Order of two Bloch levels at k = (0, 1/2, 0) in a monoclinic lattice with space group Pm

A particle in the infinite continuum has H = −∇² + V, with

V = −0.4 C₁ + 0.3 C₂ − 0.5 C₃ − 0.4 C₄
C₁ = cos y
C₂ = sin x
C₃ = cos x cos y
C₄ = cos z

The coordinates are the phases bᵢ·r of the cell's reciprocal basis, so ∇² = ∂x² + 0.5∂x∂z + 0.75∂y² + 2∂z², with energies in units of ħ²b₁²/2m. Reciprocal vectors G = (h, j, l) have integer entries, and |G|² = h² + 0.5hl + 0.75j² + 2l².

At Bloch vector k = (0, 1/2, 0), sector A is even under (x, y, z) → (x, −y, z). Sector B is odd under (x, −y, z). Bound their lowest levels, E_A and E_B, and Δ = E_B − E_A.

Bounds are rounded outwards (lower ones down, upper ones up), and each term in a sum's upper bound is rounded up. Percentages, and bounds on Δ for this V, come from the printed numbers.

Term by term V ≥ −(0.4×1 + 0.3×1 + 0.5×1 + 0.4×1) = −1.6, and subdividing the cell proves V ≥ v = −1.39.

Sector A has symmetrized waves of kinetic energy 0.1875, 1.1875, 1.1875, …, of which six are needed.

function | kinetic energy t | mean square
f₁ = cos(y/2) | 0.1875 | 1/2
f₂ = cos x cos(y/2) | 1.1875 | 1/4
f₃ = sin x cos(y/2) | 1.1875 | 1/4
f₄ = cos(3y/2) | 1.6875 | 1/2
f₅ = cos(y/2) cos z | 2.1875 | 1/4
f₆ = cos x cos(3y/2) | 2.6875 | 1/4

C₁f₁ = (1/2) f₁ + (1/2) f₄
C₂f₁ = f₃
C₃f₁ = (1/2) f₂ + (1/2) f₆
C₄f₁ = f₅
Vf₁ = −0.2 f₁ − 0.25 f₂ + 0.3 f₃ − 0.2 f₄ − 0.4 f₅ − 0.25 f₆

So f₁ has energy θ = 0.1875 − 0.2 = −0.0125, and squared couplings (after normalization) w₂ = 0.25²/2 = 0.03125, w₃ = 0.3²/2 = 0.045, w₄ = 0.2² = 0.04, w₅ = 0.4²/2 = 0.08 and w₆ = 0.25²/2 = 0.03125. W = V − v is nonnegative with mean 1.19 in f₁, so Cauchy–Schwarz gives W ≥ |Wf₁⟩⟨Wf₁|/⟨f₁, Wf₁⟩ (Aronszajn). This rank-one term lifts the lowest level of −∇² + v from −1.2025 to at least E, for any E between that and the next level, −0.2025, at which Σ w/(t + v − E) ≤ 1.19²/(E + 1.2025) − 1.19. At E = −0.4 the left side is 0.07625/0.1975 + 0.04/0.6975 + 0.08/1.1975 + 0.03125/1.6975 ≤ 0.387 + 0.058 + 0.067 + 0.019 = 0.531 and the right is at least 0.574, so E_A ≥ −0.4. V averages −0.2 in f₃, so f₁ + u f₃ has energy (−0.0125 + 0.3 u + 0.49375 u²)/(1 + 0.5 u²), and u = −0.29 gives E_A ≤ −0.05.

Sector B starts at t = 0.1875, 1.1875, 1.1875, …, of which six are needed.

function | t | mean square
g₁ = sin(y/2) | 0.1875 | 1/2
g₂ = sin x sin(y/2) | 1.1875 | 1/4
g₃ = cos x sin(y/2) | 1.1875 | 1/4
g₄ = sin(3y/2) | 1.6875 | 1/2
g₅ = sin(y/2) cos z | 2.1875 | 1/4
g₆ = cos x sin(3y/2) | 2.6875 | 1/4

C₁g₁ = −(1/2) g₁ + (1/2) g₄
C₂g₁ = g₂
C₃g₁ = −(1/2) g₃ + (1/2) g₆
C₄g₁ = g₅
Vg₁ = 0.2 g₁ + 0.3 g₂ + 0.25 g₃ − 0.2 g₄ − 0.4 g₅ − 0.25 g₆

Here θ = 0.1875 + 0.2 = 0.3875, and w₂ = 0.3²/2 = 0.045, w₃ = 0.25²/2 = 0.03125, w₄ = 0.2² = 0.04, w₅ = 0.4²/2 = 0.08 and w₆ = 0.25²/2 = 0.03125. Now W has mean 1.59, and E = −0.28 lies between −1.2025 and −0.2025. The sum is 0.07625/0.0775 + 0.04/0.5775 + 0.08/1.0775 + 0.03125/1.5775 ≤ 0.984 + 0.070 + 0.075 + 0.020 = 1.149, against 1.59²/0.9225 − 1.59 ≥ 1.15, so E_B ≥ −0.28. V averages 0.2 in g₂, so g₁ + u g₂ has energy (0.3875 + 0.3 u + 0.69375 u²)/(1 + 0.5 u²), and u = −0.29 gives E_B ≤ 0.35.

So far −0.23 ≤ Δ ≤ 0.75, which leaves the order open. Now let P project on a sector's n functions of least kinetic energy, listed above or not. Ritz's upper bound ignores the rest. Schur's lower bound keeps the couplings to them, but lowers V to −1.39 among them. Aronszajn's lowers W = V + 1.39 ≥ 0 to WP(PWP)⁻¹PW, and also bounds the second level, which Temple's inequality needs.

sector | n | Ritz (upper) | Schur | Aronszajn | Temple | (upper − best lower)/splitting | time
A | 1 | −0.01 | −0.46 | −0.39 | no bound | 92% | 4 ms
A | 3 | −0.08 | −0.28 | −0.25 | −0.47 | 41% | 5 ms
A | 10 | −0.1638 | −0.1709 | −0.1702 | −0.1829 | 1.5% | 5 ms
A | 23 | −0.16811 | −0.16898 | −0.16895 | −0.17207 | 0.20% | 6 ms
A | 56 | −0.1687958 | −0.1688012 | −0.1688011 | −0.1688421 | 0.0013% | 11 ms
B | 1 | 0.39 | −0.34 | −0.28 | no bound | 162% | 4 ms
B | 3 | 0.32 | 0.05 | 0.08 | −1.62 | 58% | 4 ms
B | 10 | 0.2491 | 0.2424 | 0.2429 | 0.2321 | 1.5% | 5 ms
B | 23 | 0.24569 | 0.24489 | 0.24491 | 0.24204 | 0.19% | 6 ms
B | 56 | 0.2450893 | 0.2450849 | 0.2450849 | 0.2450498 | 0.0011% | 11 ms

Hence 0.4138807 ≤ Δ ≤ 0.4138904, and A is lower. Among all the levels at this k (uncertified), E_A is band 1 and E_B is band 2.

First-order perturbation theory gives Δ = 0.4. Second order gives −0.0125 − 0.07625/1 − 0.04/1.5 − 0.08/2 − 0.03125/2.5 ≈ −0.16792 for A, which is provably too high, by about 0.21% of |Δ|. For B it gives 0.3875 − 0.07625/1 − 0.04/1.5 − 0.08/2 − 0.03125/2.5 ≈ 0.23208, which is provably too low, by about 3.1% of |Δ|.

With λV in place of V, second order predicts Δ ≈ 0.4 λ.

λ | predicted | certified Δ
−1 | −0.400 | [−0.414, −0.413]
0.25 | 0.100 | [0.100, 0.101]
0.5 | 0.200 | [0.202, 0.203]
1 | 0.400 | [0.413, 0.414]
2 | 0.800 | [0.863, 0.864]
4 | 1.60 | [1.67, 1.68]